Casimir bounds for Fe₆ as a sulfide-bridged prismane

Sites 1, 2, 4, 5 are Fe³⁺ (s = 5/2); sites 3, 6 are Fe²⁺ (s = 2). H = Σ J Sᵢ·Sⱼ over 12 bonds (model values, cm⁻¹):
J = 300 on 1–2, 4–5
J = 250 on 1–3, 2–6, 3–5, 4–6
J = 200 on 1–5, 2–4
J = 100 on 1–6, 2–3, 3–4, 5–6
Bound E₀, the lowest of its 32,400 energies, by splitting H into solvable pieces.

Bounds are rounded outwards (lower ones down, upper ones up). Gaps, the slack and its shares come from the printed numbers.

If H is a sum of pieces, E₀ is at least the sum of their lowest eigenvalues. S(A) sums the spins on the sites A, so S(A)² = Σ s(s+1) + 2Σ Sᵢ·Sⱼ. Two such spins of sizes a and b, coupled to c (written a ⊗ b → c), have S(A)·S(B) = [c(c+1) − a(a+1) − b(b+1)]/2. Images are under the 4 symmetries generated by (1 2)(3 6)(4 5) and (1 4)(2 5)(3 6).

Minimizing each bond, E₀ ≥ −2×300×(5/2)×(5/2 + 1) − 4×250×2×(5/2 + 1) − 2×200×(5/2)×(5/2 + 1) − 4×100×2×(5/2 + 1) = −18550. That would need S₁·S(2,3,5,6) = −2×8.75 − 2×7 = −31.5, below its minimum −25.

A star is a site with some of its neighbours. A linear program shares the couplings among stars:
  100 S₁·S(2,3,5,6) ≥ −100×(5/2)×(9 + 1) = −2500; likewise S₂·S(1,3,4,6), S₄·S(2,3,5,6) and S₅·S(1,3,4,6)
  50 S₁·S(2,3) ≥ −50×(5/2)×(9/2 + 1) = −687.5; likewise S₂·S(1,6), S₄·S(5,6) and S₅·S(3,4)
  100 S₃·S(1,5) ≥ −100×2×(5 + 1) = −1200; likewise S₆·S(2,4)
Pairs in several pieces get their full J: 2×100 + 2×50 = 300 on 1–2; 2×100 + 50 = 250 on 1–3; 2×100 = 200 on 1–5 (and pairs equivalent by symmetry). So E₀ ≥ −4×2500 − 4×687.5 − 2×1200 = −15150. No weights do better: ⟨Sᵢ·Sⱼ⟩ = −7.75 on 1–2, 4–5; −6 on 1–3, 2–6, 3–5, 4–6; −6.25 on 1–5, 2–4; −5 on 1–6, 2–3, 3–4, 5–6 obeys all such inequalities at this energy. But it makes S(1,2,3)² = 23.5 + 2×(−7.75 − 6 − 5) = −14, below its minimum 0.

Adding triangles:
  25 S₁·S(2,5) ≥ −25×(5/2)×(5 + 1) = −375; likewise S₂·S(1,4), S₄·S(2,5) and S₅·S(1,4)
  50 S(1,2,3)² ≥ 0; likewise S(1,2,6)², S(3,4,5)² and S(4,5,6)²
  75 S(1,3,5)² ≥ 0; likewise S(2,4,6)²
  50 S₁·S₂ ≥ −50×(5/2)×(5/2 + 1) = −437.5; likewise S₄·S₅
Pairs in several pieces get their full J: 2×100 + 50 + 2×25 = 300 on 1–2; 150 + 100 = 250 on 1–3; 150 + 2×25 = 200 on 1–5 (and pairs equivalent by symmetry). Subtract the squares' s(s+1) terms, 700×8.75 + 350×6 = 8225. So E₀ ≥ −4×375 − 2×437.5 − 8225 = −10600. Bicliques such as S(1,4)·S(2,3,5,6) gain nothing.

S(A)², S(B)² and S(A)·S(B) commute, so mixed pieces are solvable too, bonded or not:
  60 S₁·S(2,3,5) + 15 S(2,3,5)² is least at 5/2 ⊗ 5 → 5/2: 60×(−15) + 15×30 = −450 [4 images]
  42 S(1,2)·S(3,6) + 50 S(1,2)² + 6 S(3,6)² is least at 2 ⊗ 4 → 2: 42×(−10) + 50×6 + 6×20 = 0 [2 images]
  40 S(1,3)·S(2,5) + 34 S(1,3)² − 12 S(2,5)² is least at 7/2 ⊗ 5 → 3/2: 40×(−21) + 34×15.75 − 12×30 = −664.5 [4 images]
  −12 S(1,3)·S(4,6) + 5 S(1,3)² + 5 S(4,6)² is least at 9/2 ⊗ 9/2 → 9: −12×20.25 + 5×24.75 + 5×24.75 = 4.5 [2 images]
Pairs in several pieces get their full J: 100 + 2×60 + 2×40 = 300 on 1–2; 68 + 60 + 42 + 40 + 30 + 10 = 250 on 1–3; 2×30 − 12 − 2×24 = 0 on 1–4; 2×60 + 2×40 = 200 on 1–5; 42 + 40 + 30 − 12 = 100 on 1–6; 2×12 − 2×12 = 0 on 3–6 (and pairs equivalent by symmetry). Subtract the squares' s(s+1) terms, 380×8.75 + 240×6 = 4765. So E₀ ≥ −4×450 − 4×664.5 + 2×4.5 − 4765 = −9214.

Any state's mean energy bounds E₀ from above. A collinear state with 2, 5 down frustrates 1–3, 1–6, 3–4, 4–6 and gives −2×1875 − 4×1250 − 2×500 + 2×500 + 2×1250 = −6250. In a coupled state Sᵢ acts as gᵢS(A) (projection theorem), with g = 1 at first. Joining A to B adds the energy K times the product S(A)·S(B), where K = Σ J gᵢgⱼ over the bonds between them:
  Align S(1,4) to 5: g = 1/2.
  Align S(2,5) to 5: g = 1/2.
  Align S(3,6) to 4: g = 1/2.
  S(1,4) with S(2,5), 5 ⊗ 5 → 3: product (12 − 30 − 30)/2 = −24, K = 2×300×(1/2)×(1/2) + 2×200×(1/2)×(1/2) = 250, energy −6000; g scales by 1/2 and 1/2.
  S(1,2,4,5) with S(3,6), 3 ⊗ 4 → 1: product (2 − 12 − 20)/2 = −15, K = 4×250×(1/4)×(1/2) + 4×100×(1/4)×(1/2) = 175, energy −2625.
So E₀ ≤ −6000 − 2625 = −8625, with S = 1.

method | certified E₀ | relative gap to −8724.0
12 bonds | ≥ −18550.0 | 113%
+ 66 stars | ≥ −15150.0 | 74%
+ 8 triangles | ≥ −10600.0 | 22%
+ 30 bicliques | ≥ −10600.0 | 22%
12 pieces as above | ≥ −9214.0 | 5.6%
best mixed pieces found (<0.1 s) | ≥ −9203.4 | 5.5%
SDP, ⟨O†O⟩ ≥ 0 for O linear in the spins (6 moments, <0.1 s) | ≥ −10220.1 | 17%
SDP, O quadratic (45 moments, <0.1 s) | ≥ −8791.6 | 0.77%
collinear | ≤ −6250.0 | 28%
coupled | ≤ −8625.0 | 1.1%
diagonalization (blocks ≤ 470, 0.3 s) | −8724.1 to −8724.0 | 0

Uncertified ⟨Sᵢ·Sⱼ⟩, averaged over images, in the ground state (coupled state in brackets): −6.28 (−6.00) on 1–2, −2.12 (−1.88) on 1–3, −5.60 (−6.00) on 1–5, −1.49 (−1.88) on 1–6. The last split's slack, −8724 + 9214 = 490, divides among its pieces by how far their means in that state (from unrounded correlations) exceed their minima:
piece | mean | minimum | share with images
40 S(1,3)·S(2,5) + 34 S(1,3)² − 12 S(2,5)² | −616.7 | −664.5 | 39%
60 S₁·S(2,3,5) + 15 S(2,3,5)² | −415.3 | −450 | 28%
42 S(1,2)·S(3,6) + 50 S(1,2)² + 6 S(3,6)² | 60 | 0 | 24%
−12 S(1,3)·S(4,6) + 5 S(1,3)² + 5 S(4,6)² | 25 | 4.5 | 8%
Rounding makes the shares total 99%.

Diagonalization finds S = 1 for the ground state. It puts other total spins, led by 0, above −8618.8, so at least 105.2 cm⁻¹ higher.